A trapped particle with a non-parabolic dispersion

(a) A particle on the line has the energy K + 4x², with ħ = 1 and K = 2p⁶ − 8p³ + 8p, where p is its momentum. Enclose its lowest level, written 4E₀.
(b) As in (a), with K = 8p⁶ − 8p³ + 8p.
(c) As in (a), with K = 36p⁶ − 8p³ + 8p.

Bounds are rounded outwards (lower ones down, upper ones up). Gaps and percentages come from the rounded numbers as printed.

(a) In momentum space the trap acts as the kinetic energy and K as the potential. Renaming p as x and dividing by 4 gives H = −d²/dx² + V. Here V = x⁶/2 − 2x³ + 2x.

For real W(x), integrating ‖ψ′ + Wψ‖² by parts gives H = A†A + U, with A = d/dx + W and U = V + W′ − W². As A†A ≥ 0, E₀ ≥ inf U, and a number lies under U if the difference can be written with no negative term.

With W = ax, U = x⁶/2 − 2x³ − a²x² + 2x + a, and inf U is largest near a = 1.02. For W = 2x/3,
  W′ = 2/3 and W² = 4x²/9
  U = x⁶/2 − 2x³ − 4x²/9 + 2x + 2/3
  U + 280/729 = x⁶/2 − 2x³ − 4x²/9 + 2x + 766/729 = (x + 2/3)²[(x − 4/3)²[(1/2)(x + 2/3)² + 26/27] + (10/27)(x − 5/6)²] + 19x²/54 ≥ 0
so E₀ ≥ −280/729 > −0.39.

With W = kx³ + bx² + ax, U = (1/2 − k²)x⁶ − 2bkx⁵ − (2ak + b²)x⁴ − (2ab + 2)x³ + (3k − a²)x² + (2b + 2)x + a, and inf U is largest near a = 0.698, b = −0.709 and k = 0.306. For W = 2x³/5 − 3x²/5 + 7x/10,
  W′ = 6x²/5 − 6x/5 + 7/10 and W² = 4x⁶/25 − 12x⁵/25 + 23x⁴/25 − 21x³/25 + 49x²/100
  U = 17x⁶/50 + 12x⁵/25 − 23x⁴/25 − 29x³/25 + 71x²/100 + 4x/5 + 7/10
  U − 21/40 = (x + 3/2)²[(x − 7/6)²[(17/50)(x + 19/51)² + 52/22797] + (1859/134100)(x + 29/39)²] + (1/160)(x + 1)² + x²/40 ≥ 0
so E₀ ≥ 21/40 > 0.52.

Upper bound. The mean energy of any trial state is at least E₀. Take ψ = φ = e^(−3x²/4), so that ψ′/φ = −3x/2. Averaging over the normalized φ², x is Gaussian with mean 0 and variance 1/3, so ⟨x⟩ = 0, ⟨x²⟩ = 1/3, ⟨x³⟩ = 0 and ⟨x⁶⟩ = 5/9. Then
  kinetic = ⟨9x²/4⟩ = 3/4
  potential = ⟨x⁶/2 − 2x³ + 2x⟩ = 5/18
and E₀ ≤ 3/4 + 5/18 = 37/36 < 1.03.

So 0.52 ≤ E₀ ≤ 1.03, a gap of 31% of the zero-point energy (1.66). Numerically (uncertified) E₀ ≈ 0.904. On the same scale the lower bounds −0.39 and 0.52 miss it by 78% and 23%, and the upper by 7.6%.

(b) Here V = 2x⁶ − 2x³ + 2x.

With W = ax, U = 2x⁶ − 2x³ − a²x² + 2x + a, and inf U is largest near a = 1.20. For W = 5x/4,
  W′ = 5/4 and W² = 25x²/16
  U = 2x⁶ − 2x³ − 25x²/16 + 2x + 5/4
  U + 1/36 = 2x⁶ − 2x³ − 25x²/16 + 2x + 23/18 = (x + 2/3)²[2x²(x − 2/3)² + (16/9)(x − 59/48)² + 11/432] + (53/144)(x + 4/9)² ≥ 0
so E₀ ≥ −1/36 > −0.03.

With W = bx³ + ax, U = (2 − b²)x⁶ − 2abx⁴ − 2x³ + (3b − a²)x² + 2x + a, and inf U is largest near a = 1.16 and b = 0.971. For W = x³ + x,
  W′ = 3x² + 1 and W² = x⁶ + 2x⁴ + x²
  U = x⁶ − 2x⁴ − 2x³ + 2x² + 2x + 1
  U − 371/625 = x⁶ − 2x⁴ − 2x³ + 2x² + 2x + 254/625 = (x + 2/5)²[(x² − 2x/5 − 6/5)² + (18/25)(x − 101/90)² + 61/5625] + (513/1250)(x + 4/15)² ≥ 0
so E₀ ≥ 371/625 > 0.59.

Upper bound. Take ψ = φ = e^(−x²), so that ψ′/φ = −2x. Averaging over the normalized φ², x is Gaussian with mean 0 and variance 1/4, so ⟨x⟩ = 0, ⟨x²⟩ = 1/4, ⟨x³⟩ = 0 and ⟨x⁶⟩ = 15/64. Then
  kinetic = ⟨4x²⟩ = 1
  potential = ⟨2x⁶ − 2x³ + 2x⟩ = 15/32
and E₀ ≤ 1 + 15/32 = 47/32 < 1.47.

So 0.59 ≤ E₀ ≤ 1.47, a gap of 43% of the zero-point energy (2.03). Numerically (uncertified) E₀ ≈ 1.314. On the same scale the lower bounds −0.03 and 0.59 miss it by 66% and 36%, and the upper by 7.7%.

(c) Here V = 9x⁶ − 2x³ + 2x.

With W = ax, U = 9x⁶ − 2x³ − a²x² + 2x + a, and inf U is largest near a = 1.60. For W = x,
  W′ = 1 and W² = x²
  U = 9x⁶ − 2x³ − x² + 2x + 1
  U − 1/8 = 9x⁶ − 2x³ − x² + 2x + 7/8 = (x + 1/2)²[9x²(x − 1/2)² + (13/4)(x − 1)² + 5x²/4] + (9/16)(x + 1/3)² ≥ 0
so E₀ ≥ 1/8 > 0.12.

With W = bx³ + ax, U = (9 − b²)x⁶ − 2abx⁴ − 2x³ + (3b − a²)x² + 2x + a, and inf U is largest near a = 1.71 and b = 2.26. For W = 9x³/4 + 13x/8,
  W′ = 27x²/4 + 13/8 and W² = 81x⁶/16 + 117x⁴/16 + 169x²/64
  U = 63x⁶/16 − 117x⁴/16 − 2x³ + 263x²/64 + 2x + 13/8
  U − 11/8 = (x + 1/4)²[(x + 5/6)²[(63/16)(x − 13/12)² + 5/128] + (1/4)(x − 83/96)² + 401/1024] + (1/2048)(x + 37/8)² + 149/131072 ≥ 0
so E₀ ≥ 11/8 > 1.37.

Upper bound. Take ψ = φ = e^(−3x²/2), so that ψ′/φ = −3x. Averaging over the normalized φ², x is Gaussian with mean 0 and variance 1/6, so ⟨x⟩ = 0, ⟨x²⟩ = 1/6, ⟨x³⟩ = 0 and ⟨x⁶⟩ = 5/72. Then
  kinetic = ⟨9x²⟩ = 3/2
  potential = ⟨9x⁶ − 2x³ + 2x⟩ = 5/8
and E₀ ≤ 3/2 + 5/8 = 17/8 < 2.13.

So 1.37 ≤ E₀ ≤ 2.13, a gap of 29% of the zero-point energy (2.58). Numerically (uncertified) E₀ ≈ 1.940. On the same scale the lower bounds 0.12 and 1.37 miss it by 71% and 22%, and the upper by 7.4%.